Free energy of the two-species Widom–Rowlinson gas on the square lattice with third neighbours

The infinite square lattice with third neighbours has a site at each integer (x,y). Bonds join sites that differ by (1,0), (0,1), (2,0) or (0,2). Each site is empty (0, with n = 0) or holds a particle a or b (n = 1). cᵢⱼ is 1 for two particles of different species and otherwise 0. The Boltzmann weight has a factor (1 − cᵢⱼ) for each bond and (1/2)^nᵢ for each site. Z sums these weights on a box of N sites with free boundaries. Bound p = lim (ln Z)/N, which is −βf per site.

Bounds are rounded outwards (lower ones down, upper ones up). Gaps and percentages come from the printed numbers, unless stated otherwise.

Give the states 0, a, b independent probabilities (2/3, 1/3, 0) on every site, which breaks no exclusion. By Gibbs–Bogoliubov, p is at least any state's entropy plus its mean log weight, here 0.6365 + (1/3) ln(1/2), so p ≥ 0.4054.

Order the sites by y, then x, and write the weight as a product of one factor W per site, which depends on that site and on a few earlier ones, its shield. Summing over the last site turns its W into a number R(shield), and so on backwards, so each site multiplies Z by between min R and max R. Moving a positive factor from some sites in one W to their translates in another leaves p unchanged, and can make R more even. Site 0 is the origin, and its shield is the first k of 1, 2, … = (−1,0), (−2,0), (0,−1), (0,−2), (1,−1), (2,−1), (2,−2), (1,−2), (3,−1), (3,−2), (4,−1), (−1,−1). Shield states are listed up to permuting the species. States that break an exclusion within the shield cannot occur, and are left out.

With nothing moved, only the sites that interact with site 0 matter.
With the exclusion already obeyed on 1–2 and 3–4, W = (1 − c₀₁)(1 − c₀₂)(1 − c₀₃)(1 − c₀₄) · (1/2)^n₀, so R(0000) = 1 + 2×1/2 = 2, R(0a0b) = R(0ab0) = R(0abb) = R(a00b) = R(a0b0) = R(a0bb) = R(aa0b) = R(aab0) = R(aabb) = 1, and otherwise R = 3/2.
Hence 1 ≤ e^p ≤ 2, and 0.000 ≤ p ≤ 0.694.

At k = 4, move factors from 3 to 0; 4 to 0 and 3,4 to 0,3.
With the exclusion already obeyed on 1–2 and 3–4, W = (1 − c₀₁)(1 − c₀₂)(1 − c₀₃)(1 − c₀₄) · (1/2)^n₀ · (7/9)^(2n₀ − n₀n₃ − n₃ + n₃n₄ − n₄), so R(0000) = 1 + 2×49/162 = 130/81, R(000a) = R(0a0a) = R(a00a) = R(aa0a) = 9/7 + 7/18 = 211/126, R(00a0) = R(00aa) = R(0aa0) = R(0aaa) = R(a0a0) = R(a0aa) = R(aaa0) = R(aaaa) = 9/7 + 1/2 = 25/14, R(0a00) = R(a000) = R(aa00) = 1 + 49/162 = 211/162, and otherwise R = 9/7.
Hence 9/7 ≤ e^p ≤ 25/14, and 0.251 ≤ p ≤ 0.580.

Next, arbitrary moved factors are optimized for each side separately, the lower one by a local search, which tries breaking the symmetry only up to k = 11. The upper bound is then the Markov entropy decomposition, which replaces the entropy per site by that of a site given its shield. Gaps are relative to Δ ≈ 0.431, the midpoint of the best bounds.
k | shield states | p ≥ | p ≤ | gap/Δ | time
4 | 25 | 0.405 | 0.518 | 26% | 0.1 s
5 | 60 | 0.408 | 0.517 | 25% | 0.2 s
6 | 130 | 0.410 | 0.482 | 17% | 0.3 s
7 | 270 | 0.415 | 0.476 | 14% | 0.6 s
8 | 529 | 0.415 | 0.457 | 9.7% | 1 s
9 | 1,187 | 0.415 | 0.457 | 9.7% | 3 s
10 | 2,356 | 0.415 | 0.451 | 8.4% | 12 s
11 | 5,310 | 0.415 | 0.451 | 8.4% | 45 s
12 | 10,040 | 0.415 | 0.447 | 7.4% | 31 s

Adding (2,−1) at k = 6 divides the gap by 1.5, while adding (3,−1) at k = 9 doesn't change it to the digits shown. The table's lower bounds first beat the product state's at k = 5. The Bethe approximation, 0.4246, is not excluded by the bounds. At k = 8, the upper bound is 0.694 with nothing moved, 0.578 with one-site factors, 0.485 with pairs, 0.461 with triples and 0.457 with four-site factors, as with all factors. Leaving one site that doesn't interact with site 0 out of the k = 8 shield raises the unrounded upper bound by these shares of Δ: (1,−1) 4.8%, (2,−1) 4.7%, (2,−2) 5.5%, (1,−2) 4.4%.

The local distribution that attains the k = 12 upper bound has, uncertified, ⟨nᵢ⟩ = 0.292, against 0.333 in the product state. With the weight (1/2)^(nᵢ) changed to w^(nᵢ), w = 1/3 gives p ≤ 0.343 and w = 3/4 gives p ≤ 0.584. As p is convex in ln w, with slope ⟨nᵢ⟩, chords to p ≥ 0.415 prove 0.17 ≤ ⟨nᵢ⟩ ≤ 0.42, averaged over sites. For the entropy s = p − ⟨nᵢ⟩ ln(1/2) that means 0.53 ≤ s ≤ 0.74, out of ln 3 = 1.099.